Young-diagram inequalities for an SU(3) strip with three sites, one triangle and one square per cell

For each n ∈ ℤ, the sites aₙ, bₙ and cₙ have three states (colours), P swaps two sites, and

H = Σₙ [2 [P(aₙ, bₙ) + P(bₙ, cₙ)] + P(aₙ, cₙ) + P(aₙ, aₙ₊₁) + P(cₙ, aₙ₊₂)].

Bound the ground-state energy per cell, e, in exact rationals.

Bounds and percentage ranges are rounded outwards (lower ends down, upper ends up), but values after ≈ are rounded to the nearest. The gap and percentages come from the printed bounds.

Averaged over n, let x = ⟨P(aₙ, bₙ)⟩, y = ⟨P(aₙ, cₙ)⟩, z = ⟨P(aₙ, aₙ₊₁)⟩, u = ⟨P(bₙ, cₙ)⟩ and v = ⟨P(cₙ, aₙ₊₂)⟩, so that e = 2x + y + z + 2u + v. A block here is two groups of sites, with one coupling inside each and one between them. The sum P(A) of all swaps in a group equals Σ(column − row) over the boxes of its Young diagram, which has at most three rows and is written by row lengths. The swaps across are P(A; B) = P(A ∪ B) − P(A) − P(B), and α⊗β → γ gives the diagrams of A, B and A ∪ B. A block's lowest level is a linear inequality on the means, and a linear program combines these.

Single bonds give x ≥ −1, y ≥ −1, z ≥ −1, u ≥ −1 and v ≥ −1, so e ≥ −2 − 1 − 1 − 2 − 1 = −7. Such blocks of three gain nothing in x, y, z, u and v alone.

Blocks of up to four sites:
- P(b₁, c₁, a₂; a₁) is least for [21]⊗[1] → [211], at −2 − 0 = −2, so x + y + z ≥ −2 (the last optimum had −3).
- 2P(a₁, c₁; b₁) − P(a₁, c₁) is least for [11]⊗[1] → [111], at 2(−3 + 1) − (−1) = −3, tied with [2]⊗[1] → [21], so 2x − y + 2u ≥ −3.
- P(c₁, b₃, c₃; a₃) is least for [21]⊗[1] → [211], at −2 − 0 = −2, so x + y + v ≥ −2 (was −3).
- P(a₁, a₃; c₁, a₂) is least for [11]⊗[2] → [211], at −2 + 1 − 1 = −2, tied with [2]⊗[11] → [211] and [2]⊗[2] → [22], so y + 2z + v ≥ −2 (was −4).
- P(a₁, b₁, a₃; c₁) is least for [21]⊗[1] → [211], at −2 − 0 = −2, so y + u + v ≥ −2 (was −3).
Then e = (7/11)(x + y + z) + (7/11)(2x − y + 2u) + (1/11)(x + y + v) + (2/11)(y + 2z + v) + (8/11)(y + u + v) ≥ −14/11 − 21/11 − 2/11 − 4/11 − 16/11 = −57/11 ≈ −5.1818. An optimal point is x = −10/11, y = −7/11, z = −5/11, u = −10/11, v = −5/11.

Blocks of five sites:
- P(a₁, b₂, c₂, a₃; a₂) is least for [22]⊗[1] → [221], at −2 − 0 = −2, tied with [31]⊗[1] → [311], so x + y + 2z ≥ −2 (was −27/11).
Then e = (1/5)(x + y + z) + (2/5)(x + y + 2z) + (3/5)(2x − y + 2u) + (1/5)(x + y + v) + (4/5)(y + u + v) ≥ −2/5 − 4/5 − 9/5 − 2/5 − 8/5 = −5. An optimal point is x = −1, y = −1, z = 0, u = −1, v = 0. Such blocks of six gain nothing in x, y, z, u and v alone.

All two-group blocks of up to six among nine consecutive sites (ordered a₁, b₁, c₁, a₂, …), with 24 unknowns, stay at −5.

From above, take products of antisymmetrized blocks. A swap is −1 inside one, and between blocks its mean is the chance of equal colours. Periods of 1, 2, 3 and 4 cells were searched.
- Single sites, repeated every two cells: give colour 1 to a₁, b₂, colour 2 to b₁, a₂ and colour 3 to c₁, c₂. Then x = 0, y = 0, z = 0, u = 0 and v = 0, so e ≤ 0.
- Pairs, repeated every two cells: antisymmetrize b₁c₁ in colours {1, 2} and b₂c₂ in colours {2, 3}; give colour 1 to a₂ and colour 3 to a₁. Then x = 0, y = 0, z = 0, u = −1 and v = 0, so e ≤ −2.
- Up to three sites, repeated every cell: antisymmetrize a₁b₁c₁ in a singlet. Then x = −1, y = −1, z = 1/3, u = −1 and v = 1/3, so e ≤ −13/3 ≈ −4.3333.

Numerically, weighted clusters of 9 sites certify e ≥ −4.636 (0.7 s for the best cluster tried), and a matrix-product state of bond dimension 32 certifies e ≤ −4.556 (3 s). The gap between the rational bounds −5 and −13/3 is 0.667, about 9.7% of the best upper bound's depth below the infinite-temperature energy of 7/3. By the numerical bounds, the rational lower bound's own error is 54 to 67% of that gap.

The matrix-product state has x = −0.946, y = −0.908, z = 0.098, u = −0.983 and v = 0.111 (uncertified). Its excess over −5 is the sum of each inequality's slack times its multiplier:

inequality | slack | multiplier | product
x + y + z ≥ −2 | 0.244 | 1/5 | 0.049
x + y + 2z ≥ −2 | 0.342 | 2/5 | 0.137
2x − y + 2u ≥ −3 | 0.050 | 3/5 | 0.030
x + y + v ≥ −2 | 0.257 | 1/5 | 0.051
y + u + v ≥ −2 | 0.220 | 4/5 | 0.176

These products, from the rounded means, add up to 0.443.

With coupling J on the y, z and v bonds, e = 2x + Jy + Jz + 2u + Jv. Other blocks then matter too:
- P(c₁, a₂, b₃, c₃; a₃) is least for [22]⊗[1] → [221], at −2 − 0 = −2, tied with [31]⊗[1] → [311], so x + y + z + v ≥ −2.
- P(c₁, a₂, b₃, c₃, a₄; a₃) is least for [32]⊗[1] → [321], at 0 − 2 = −2, tied with [41]⊗[1] → [411], so x + y + 2z + v ≥ −2.

J | optimal x, y, z, u, v | e ≥
0 to 4 | −1, −1, 0, −1, 0 | −4 − J
4 to 8 | 0, −1, 0, 0, −1 | −2J